Density-matrix conditions for a 12-site piece of the triangular lattice in the Hubbard model

The sites, with one orbital each, lie on a triangular grid:

           1
 2   3   4   5
   6       7   8   9
        10      11  12

The 17 nearest-neighbour bonds are 2–3–4–5, 7–8–9, 11–12, 1–4, 1–5, 2–6, 3–6, 4–7, 5–7, 5–8, 7–10, 8–11, 9–11 and 9–12. The Hamiltonian is H = −t Σ hᵢⱼ + Σ εᵢnᵢ + U Σ nᵢ↑nᵢ↓, where hᵢⱼ = Σσ (c†ᵢσ cⱼσ + h.c.) hops along a bond. Here t = 1 and U = 3, so energies are in units of t. The site energy εᵢ is −2 on site 5, and 0 elsewhere.

We bound E₀, the lowest energy of this finite lattice model with 14 electrons and any spin, by minimizing ⟨H⟩ under conditions that every two-electron density matrix obeys. The dual solutions are verified in interval arithmetic.

Bounds are rounded outwards (lower ones down, upper ones up). Gaps, gains and their percentages come from the printed numbers.

The one-electron levels are −3.955, −2.467, −2.062, −0.875, −0.402, 0.245, 0.576, 1 (twice), 1.120, 1.638 and 2.182, so 14 free electrons close a shell below a gap of 0.424. The best determinant found, with Sᶻ = 1, gives E₀ ≤ −6.016 and a Lanczos vector of spin 1 over 627,264 determinants gives E₀ ≤ −6.958, a correlation energy of 0.942.

Averaged over spin rotations and the four permutations of the sites that preserve H, the one- and two-electron density matrices have 2967 distinct entries, which fix ⟨H⟩ and are tied by ⟨Σnᵢ⟩ = 14 and ⟨c†c(Σnᵢ − 14)⟩ = 0. Condition D asks for ⟨A†A⟩ ≥ 0 for every combination A of products cc, which gives blocks of 78 singlet and 66 triplet pairs. Alone, it lets all 91 electron pairs take the ground state of two electrons with the one-body terms divided by 13. That energy is at least −0.5154 for a singlet and −0.4941 for a triplet, so E₀ ≥ 91×(−0.5154) = −46.9014. This puts 11.76 electrons in one orbital.

Q does the same for c†c†, and G for c†c less a constant, with 144 charge and 144 spin operators. T1 and T2 ask for ⟨A†A + AA†⟩ ≥ 0 with A made of ccc or of c†cc, in which three-electron terms cancel. Here their terms lie on at most two sites or on one of the 25 connected triples. Symmetry splits the blocks further.

conditions | largest block | seconds | E₀ ≥ | gap/correlation energy
DQ | 57 | 9.5 | −9.154 | 233%
DG | 102 | 13 | −8.096 | 121%
DQG | 102 | 14 | −7.537 | 61%
DQG + T1 | 131 | 21 | −7.442 | 51%
DQG + T2 terms within a bond | 102 | 19 | −7.535 | 61%
DQG + T2 terms on any two sites | 286 | 23 | −7.469 | 54%
DQG + T1 + T2 | 403 | 45 | −7.280 | 34%

The optima found violate the missing conditions by these lowest eigenvalues, for A with a unit vector of coefficients over distinct products of spin orbitals.

optimum | Q (singlet, triplet) | G (charge, spin) | T1 (spin ½, 3/2) | T2 (spin ½, 3/2)
D | −5.7, −5.7 | −25, −71 | −5.3, −4.9 | −50, −50
DQ | imposed | −0.38, −0.39 | −0.075, −0.037 | −0.47, −0.39
DG | −0.13, −0.030 | imposed | −0.076, ≥ 0 | −0.11, −0.032
DQG | imposed | imposed | −0.023, ≥ 0 | −0.035, −0.030
DQG + T1 | imposed | imposed | imposed | −0.024, −0.027

A most violated T2 operator at the DQG optimum has 1%, 73% and 26% of its weight on one, two and three sites. Of the 0.257 that T1 and T2 gain together, T1 alone brings 37% and T2 within bonds 1%. Taking one block out of DQG lowers its unrounded bound by 0.403 for Q's singlets, 0.313 for G's spin block, 0.136 for D's singlets, 0.042 for G's charge block and 0.025 for Q's triplets, and by under 0.001 for D's triplets. Some of the uncertified optimal moments compare with the symmetry-averaged trial state's as follows.

moment | DQ | DQG | all five | trial state
⟨n₁⟩ | 1.149 | 1.159 | 1.153 | 1.181
⟨n₂⟩ | 1.074 | 1.107 | 1.094 | 0.946
⟨n₃⟩ | 1.122 | 1.115 | 1.129 | 1.128
⟨n₄⟩ | 1.156 | 1.144 | 1.141 | 1.115
⟨n₅⟩ | 1.602 | 1.566 | 1.565 | 1.610
⟨n₁↑n₁↓⟩ | 0.162 | 0.191 | 0.193 | 0.216
⟨n₂↑n₂↓⟩ | 0.108 | 0.161 | 0.169 | 0.094
⟨n₃↑n₃↓⟩ | 0.156 | 0.197 | 0.219 | 0.215
⟨n₄↑n₄↓⟩ | 0.185 | 0.223 | 0.235 | 0.224
⟨n₅↑n₅↓⟩ | 0.603 | 0.572 | 0.576 | 0.625
⟨h₁₄⟩ | 0.784 | 0.757 | 0.750 | 0.663
⟨h₁₅⟩ | 0.763 | 0.699 | 0.704 | 0.664
⟨h₂₃⟩ | 0.602 | 0.690 | 0.663 | 0.480
⟨h₂₆⟩ | 1.197 | 0.919 | 0.994 | 1.492
⟨h₃₄⟩ | 1.324 | 1.167 | 1.235 | 1.365
⟨S₁·S₄⟩ | −0.253 | −0.106 | −0.105 | −0.065
⟨S₁·S₅⟩ | −0.142 | −0.048 | −0.054 | −0.020
⟨S₂·S₃⟩ | −0.151 | −0.087 | −0.060 | −0.017
⟨S₂·S₆⟩ | −0.673 | −0.205 | −0.218 | −0.521
natural occupation 6 | 1.873 | 1.554 | 1.576 | 1.751
natural occupation 7 | 0.867 | 0.923 | 0.925 | 1.004
natural occupation 8 | 0.832 | 0.903 | 0.890 | 1.000
natural occupation 9 | 0.475 | 0.648 | 0.597 | 0.201

As U varies, the first three rungs give these lower bounds.

U | best determinant | trial spin | E₀ ≤ | DQ | DG | DQG | last gap/correlation energy
−4 | −37.577 | 0 | −38.937 | −193.220 | −39.645 | −39.275 | 25%
1 | −13.412 | 0 | −13.576 | −14.167 | −13.777 | −13.653 | 47%
2 | −9.461 | 1 | −10.082 | −11.518 | −10.678 | −10.366 | 46%
4 | −3.046 | 0 | −4.122 | −6.916 | −5.834 | −4.968 | 79%
8 | 6.636 | 1 | 5.598 | 1.553 | 1.518 | 4.166 | 138%
16 | 23.192 | 1 | 22.725 | 17.861 | 13.082 | 20.870 | 397%